One electron on the bare nuclei of acrylonitrile

The 7 nuclei of C₃H₃N are fixed by this idealized Z-matrix, in bohr and degrees:
C1
C2 C1 2.55
C3 C2 2.7 C1 122
N4 C3 2.2 C2 180
H5 C1 2.05 C2 121 C3 180
H6 C1 2.05 C2 122 C3 0
H7 C2 2.05 C1 120 H5 0
One nonrelativistic electron in ℝ³ has H = −½Δ − Σ Zᵢ/rᵢ in atomic units. We enclose the deepest levels of this ion, C₃H₃N²⁷⁺.

Bounds are rounded outwards (lower ones down, upper ones up). Percentages come from the printed numbers.

Near a nucleus Z, the other 6 attract by Φ + U₁ + U₂ + …, where the multipole Uₗ has the angular mean square (Mₗrˡ)²/(2l+1), so M₁ is the field. Its 1s level should be near e = −Z²/2 − Φ. Distances are shown rounded, but all sums use them unrounded.
C1: Φ = 6/2.55 + 6/4.59 + 7/6.61 + 2×1/2.05 + 1/3.99 ≈ 5.944, so e ≈ −23.944. The fields, 0.92 from C2, 0.28 from C3, 0.24 from H5, 0.24 from H6 and 2 more, combine to M₁ = 1.12; M₂ = 0.439 and M₃ = 0.210.
C2: Φ = 6/2.55 + 6/2.7 + 7/4.9 + 1/4.01 + 1/4.03 + 1/2.05 ≈ 6.989, so e ≈ −24.989. The fields, 0.92 from C1, 0.82 from C3, 0.29 from N4, 0.24 from H7 and 2 more, combine to M₁ = 0.807; M₂ = 0.499 and M₃ = 0.261.
C3: Φ = 6/4.59 + 6/2.7 + 7/2.2 + 1/6.46 + 1/5.10 + 1/4.09 ≈ 7.306, so e ≈ −25.306. The fields, 1.4 from N4, 0.82 from C2, 0.28 from C1, 0.060 from H7 and 2 more, combine to M₁ = 0.309; M₂ = 1.02 and M₃ = 0.179.
N4: Φ = 6/6.61 + 6/4.9 + 6/2.2 + 1/8.57 + 1/6.69 + 1/6.14 ≈ 5.288, so e ≈ −29.788. The fields, 1.2 from C3, 0.25 from C2, 0.14 from C1, 0.027 from H7 and 2 more, combine to M₁ = 1.68; M₂ = 0.639 and M₃ = 0.269.

Cutting space into disjoint balls and their exterior, with Neumann conditions, lowers every level. For a nucleus alone in a ball of radius d, the slopes of hydrogen's regular s and p solutions at Zd give floors, in units of Z²: N (d = 0.8) has its first two levels above −0.503×49 and −0.181×49; C (d = 0.9) has its first two levels above −0.504×36 and −0.183×36; H (d = 0.6) has no level under −2.557. In C3's ball the others attract by at most Σ Z/(distance − 0.9) ≈ 6/3.69 + 6/1.8 + 7/1.3 + 1/5.56 + 1/4.20 + 1/3.19, which rounds up to 11.1. The exterior's potential is harmonic, so it is lowest on some ball's surface. For each ball, here are that attraction, the floors under its first two levels, and the floor under the potential on its surface.
ball | others | first | second | surface
C1 | 8.6 | −26.8 | −15.2 | −15.3
C2 | 10.3 | −28.5 | −16.9 | −17.0
C3 | 11.1 | −29.3 | −17.7 | −17.8
N4 | 7.3 | −32.0 | −16.2 | −16.1
H7 (the worst H) | 9.4 | −12.0 | – | −11.1
So at most 4 levels lie under ρ = −17.8, set by C3's surface, and the ground energy is at least −32, against −392 for the united atom.

With that count, Temple's lower bound lies about σ²/(−17.8 − e) under the energy of a trial function with variance σ². A plain 1s has σ² ≈ M₁²/Z² + 9M₂²/2Z⁴ + 45M₃²/Z⁶. The factor 1 + Σ Uₗ(1/(lZ²) + r/((l+1)Z)), over l ≤ L, cancels those multipoles and gains about 9M₁²/4Z⁴ + 15M₂²/2Z⁶ + 525M₃²/8Z⁸.
C1: σ² ≈ 1.12²/36 + 0.439²/288 + 0.210²/1037 ≈ 0.036, and with every remainder bounded it is at most 0.036, costing 0.036/6.14 = 0.0059. Polarizing gains 0.0022 + 3.1×10⁻⁵ + 1.7×10⁻⁶, and leaves σ² ≤ 0.0011, 0.00013, 6.3×10⁻⁵ for L = 1, 2, 3.
C2: σ² ≈ 0.807²/36 + 0.499²/288 + 0.261²/1037 ≈ 0.019, and with every remainder bounded it is at most 0.020, costing 0.020/7.19 = 0.0028. Polarizing gains 0.0011 + 4.0×10⁻⁵ + 2.7×10⁻⁶, and leaves σ² ≤ 0.0011, 0.00011, 2.1×10⁻⁵ for L = 1, 2, 3.
C3: σ² ≈ 0.309²/36 + 1.02²/288 + 0.179²/1037 ≈ 0.0063, and with every remainder bounded it is at most 0.0065, costing 0.0065/7.51 = 0.00087. Polarizing gains 0.00017 + 0.00017 + 1.3×10⁻⁶, and leaves σ² ≤ 0.0039, 9.9×10⁻⁵, 5.1×10⁻⁵ for L = 1, 2, 3.
N4: σ² ≈ 1.68²/49 + 0.639²/534 + 0.269²/2614 ≈ 0.058, and with every remainder bounded it is at most 0.059, costing 0.059/12.0 = 0.0049. Polarizing gains 0.0026 + 2.6×10⁻⁵ + 8.2×10⁻⁷, and leaves σ² ≤ 0.0012, 0.00012, 6.9×10⁻⁵ for L = 1, 2, 3.

Lehmann's method treats the 4 functions together: if (H−λ)(H−ρ) is negative on the span of m of them, m levels lie between λ and ρ. Terms between sites are bounded by Cauchy–Schwarz. This and Ritz's upper bounds take 0.4 s of interval arithmetic. The table has each level's enclosure without polarization, its widths before rounding as L grows, and the best enclosure.
level | near | L=0 | widths at L=1, 2, 3 | best | width/Φ
1 | N4 | [−29.7930, −29.7880] | 9×10⁻⁵, 9×10⁻⁶, 5×10⁻⁶ | [−29.790777, −29.790771] | 0.0001%
2 | C3 | [−25.30719, −25.30631] | 0.0005, 2×10⁻⁵, 1×10⁻⁵ | [−25.30667, −25.30665] | 0.0003%
3 | C2 | [−24.9917, −24.9889] | 0.0001, 2×10⁻⁵, 5×10⁻⁶ | [−24.990124, −24.990118] | 9×10⁻⁵%
4 | C1 | [−23.9498, −23.9438] | 0.0002, 2×10⁻⁵, 1×10⁻⁵ | [−23.94609, −23.94607] | 0.0003%

The C levels spread over at least 1.36, from C3 up to C1. To more digits N4's e is in [−29.7880938, −29.7880937], so level 1 lies between 0.00267 and 0.00269 below it. The balls' −32 was 7.4% too low.